12 repelling beads joined by 18 springs

Classical beads a to l move in a plane. Each of the springs ab, aj, bc, bh, bl, cd, cg, de, dk, dl, ef, fg, gh, gk, hi, ij, ik, il has the energy r²/2, and each of the 66 pairs of beads adds −ln r, r being their distance. Springs can cross. Enclose the lowest energy E₀.

Bounds are rounded outwards (lower ones down, upper ones up), the best c down, and energies in other dimensions up. Unless stated otherwise, gaps come from the printed bounds.

For any w > 0, −ln r ≥ m(w) − wr²/2 with m = (1 + ln w)/2, and equality at w = 1/r². Giving each pair a weight w leaves Σ m(w) plus a quadratic form in the positions, with the matrix Ω = L − L(w), where L is the springs' graph Laplacian and L(w) that of the weights. So Ω ⪰ 0 proves E₀ ≥ Σ m(w).

Equal weights. The degrees are 2, 4, 3, 4, 2, 2, 4, 3, 4, 2, 3, 3, and det(λ − L) = λ(λ − 2)²(λ − 3)²(λ − 5)²(λ² − 8λ + 9)(λ³ − 8λ² + 17λ − 8). Its lowest nonzero root, 0.6571, must cover the eigenvalue 12w of L(w), so w = 0.05475 (rounded down) and E₀ ≥ −62.87.

Paths. There are 18, 28, 16, 4 pairs at graph distances D = 1, 2, 3, 4. Try w = c/D². By Cauchy–Schwarz a pair's r² is at most D times the sum of r² along a shortest path, so it loads each spring there by c/D, shared equally among such paths. The loads, divided by c, are
ab de fg ij: 1 + 4/2 + 3/3 + 2/4 = 4.5
bc dl gh ik: 1 + 3/2 + 4/3 + 1/4 = 4.0833
bh bl cd cg dk gk hi il: 1 + 3/2 + 2/3 + (1/2)/4 = 3.2917
aj ef: 1 + 2/2 + 2/3 = 2.6667
Loads up to 1 keep Ω ⪰ 0, so c ≈ 0.2222. The unrounded c gives m ≈ −0.2520, −0.9452, −1.3507, −1.6383 and E₀ ≥ −59.17. Testing Ω directly allows c = 0.2979, for −49.50.

Free weights. E is convex in the Gram matrix of the beads, so its minimum in 11 dimensions is easy to find, and its unrounded distances give the best w, here rounded down.
pairs | D | r | w | m | r in 2D
ab de fg ij | 1 | 2.315 | 0.186 | −0.3410 | 2.30
aj ef | 1 | 1.371 | 0.532 | 0.1844 | 1.28
bc dl gh ik | 1 | 2.213 | 0.204 | −0.2948 | 2.36
bh bl cd cg dk gk hi il | 1 | 1.628 | 0.377 | 0.0122 | 1.02–1.94
ac el fh jk | 2 | 4.528 | 0.0487 | −1.0110 | 4.66
ah al ce cf ek fk hj jl | 2 | 3.356 | 0.0888 | −0.7107 | 3.32–3.65
ai bj df eg | 2 | 2.807 | 0.126 | −0.5357 | 2.69
bd bg di gi | 2 | 3.275 | 0.0932 | −0.6865 | 3.37–3.70
bi dg | 2 | 1.839 | 0.295 | −0.1104 | 1.53
ch cl hk kl | 2 | 2.079 | 0.231 | −0.2327 | 1.35–2.24
ck hl | 2 | 2.162 | 0.213 | −0.2732 | 1.79
ad ag be bf dj ei fi gj | 3 | 5.432 | 0.0338 | −1.1936 | 5.67–5.84
ak cj eh fl | 3 | 4.844 | 0.0426 | −1.0780 | 4.90
bk ci dh gl | 3 | 2.979 | 0.112 | −0.5946 | 2.88
ae af ej fj | 4 | 7.674 | 0.0169 | −1.5402 | 7.97–8.07
Ω has the diagonal 0.786, 2.069, 0.986, 2.069, 0.786, 0.786, 2.069, 0.986, 2.069, 0.786, 0.986, 0.986, and exact elimination finds only the positive pivots 0.786, 1.23, 0.530, 1.49, 0.430, 0.375, 0.590, 0.01, 1.17, 0.006, 0.008. So E₀ ≥ −40.80. Weights of 14 digits (0.01 s) give −40.72, and with the best of 150 descents in 2D,
−40.72 ≤ E₀ ≤ −39.26.

Relative to the spring energy, which the virial theorem fixes at 33, the gap is 72% with equal weights, 60% with paths, 31% with the best c and 4.4% with free weights. The relaxed optimum spans 3 dimensions (numerically), with Σx² = 69.0, 4.97, 4.97 along its principal axes. The trial has Σx² = 76.6, 7.16. Of the gap, from unrounded values, 6.1% is the quadratic form Ω, and the tangents lose 93.9%, led by the rows of bh (54.7%), ch (20.6%) and ck (4.4%). The best energies found in 1D (−31.40) and in 3D (−40.71) obey the same bound.